Three bosons on a ring with two barriers

Three bosons (ħ = m = 1) move in the continuum on a ring of circumference 6, with −3 ≤ x ≤ 3, in the potential v(x) = 0.2χ[−2, −1] + 2χ[1.25, 1.75], where χ is 1 on its interval and 0 elsewhere. They have the Rydberg-dressed repulsion w(r) = 2/[1 + r⁶] along the chord r = (6/π)|sin(πΔx/6)|. E is the lowest level without flux. What does a flux Φ of half a quantum do?

Bounds, including those on w and one-particle levels, are rounded outwards (lower ones down, upper ones up). Tabulated gaps come from the printed numbers.

The lowest one-particle levels are:
Φ | orbital | free wavenumber | energy to first order in v | certified at least
0 | 1 | 0 | 0 + 0.200 | 0.133
0 | 2, 3 | ±(1/3)π | 0.548 + 0.200 ± 0.187 | 0.560, 0.885
0 | 4, 5 | ±(2/3)π | 2.193 + 0.200 ± 0.152 | 2.239, 2.557
½ | 1, 2 | ±(1/6)π | 0.137 + 0.200 ± 0.133 | 0.200, 0.356
Dropping w gives E ≥ 3 × 0.133 = 0.399, and w ≥ w(6/π) ≥ 0.040 for each of three pairs raises that to 0.519.

A preliminary trial state gives E ≤ 2.05. Bazley's inequality w ≥ P[P(w + c)⁻¹P]⁻¹P − c holds for any projection P and shift c > 0. If P keeps the orbital products with energy under the cutoff 2.05 + 3c, all others stay at or above 2.05, and a finite matrix gives the bound. Projected singly, the pairs in the orbitals (1,1,1), even or odd under exchange, would trade means for harmonic means:
pair | number | ⟨w⟩ | 1/⟨1/(w + 0.05)⟩ − 0.05
(1,1) even | 3 | 0.825 | 0.187
First order is about 0.399 + 3 × 0.825 ≈ 2.874. The cutoff 2.2 keeps eight states and gives 1.708. The best trial state's main configurations in the first eight orbitals have these uncertified weights.
orbitals | energy | in that matrix's lowest state | in the best trial state
(1,1,1) | 3 × 0.133 = 0.399 | 0.6772 | 0.7015
(1,2,2) | 0.133 + 2 × 0.560 = 1.253 | 0.2122 | 0.1368
(1,1,3) | 2 × 0.133 + 0.885 = 1.151 | 0.0538 | 0.0729
(1,3,3) | 0.133 + 2 × 0.885 = 1.903 | 0.0526 | 0.0463
(2,3,4) | 0.560 + 0.885 + 2.239 = 3.684 | left out | 0.0158
(2,2,5) | 2 × 0.560 + 2.557 = 3.677 | left out | 0.0104
(3,3,3) | 3 × 0.885 = 2.655 | left out | 0.0057
all others | – | 0.0042 | 0.0106

Rayleigh–Ritz gives upper bounds, and gaps are relative to w's effect, 1.65.
c | cutoff | states | lower | upper | gap | time
0.05 | 2.2 | 8 | 1.70 | 2.18 | 29% | 50 ms
0.7 | 4.15 | 21 | 2.002 | 2.084 | 5.0% | 50 ms
2 | 8.05 | 52 | 2.034 | 2.048 | 0.85% | 50 ms
5 | 17.05 | 154 | 2.0419 | 2.0452 | 0.20% | 60 ms
10 | 32.05 | 373 | 2.04407 | 2.04422 | 0.0091% | 0.14 s
20 | 62.05 | 952 | 2.044132 | 2.044204 | 0.0044% | 0.69 s
So 2.044132 ≤ E ≤ 2.044204. Even without w, the enclosures of the orbital energies would leave a gap of 3.6×10⁻⁵. The trial state has ⟨Σw⟩ ≈ 1.26 and largest natural occupations 2.480, 0.314, 0.169, 0.021.

The same method encloses the other state.
state | bound without w | main orbitals and weight | lower | upper | minus E
lowest level at Φ = ½ | 0.600 | (1,1,1), 41% | 2.331071 | 2.331118 | [0.286867, 0.286986]
The flux raises the ground state by between 0.286867 and 0.286986.

Other repulsions give:
w | ground state at Φ = 0 | at Φ = ½ | shift
0.2/[1 + r⁶] | [0.62944, 0.62950] | [0.86755, 0.86757] | [0.23805, 0.23813]
0.5/[1 + r⁶] | [0.92564, 0.92570] | [1.19159, 1.19162] | [0.26589, 0.26598]
1/[1 + r⁶] | [1.34596, 1.34603] | [1.62845, 1.62849] | [0.28242, 0.28253]
3/[1 + r⁶] | [2.62331, 2.62346] | [2.90290, 2.90305] | [0.27944, 0.27974]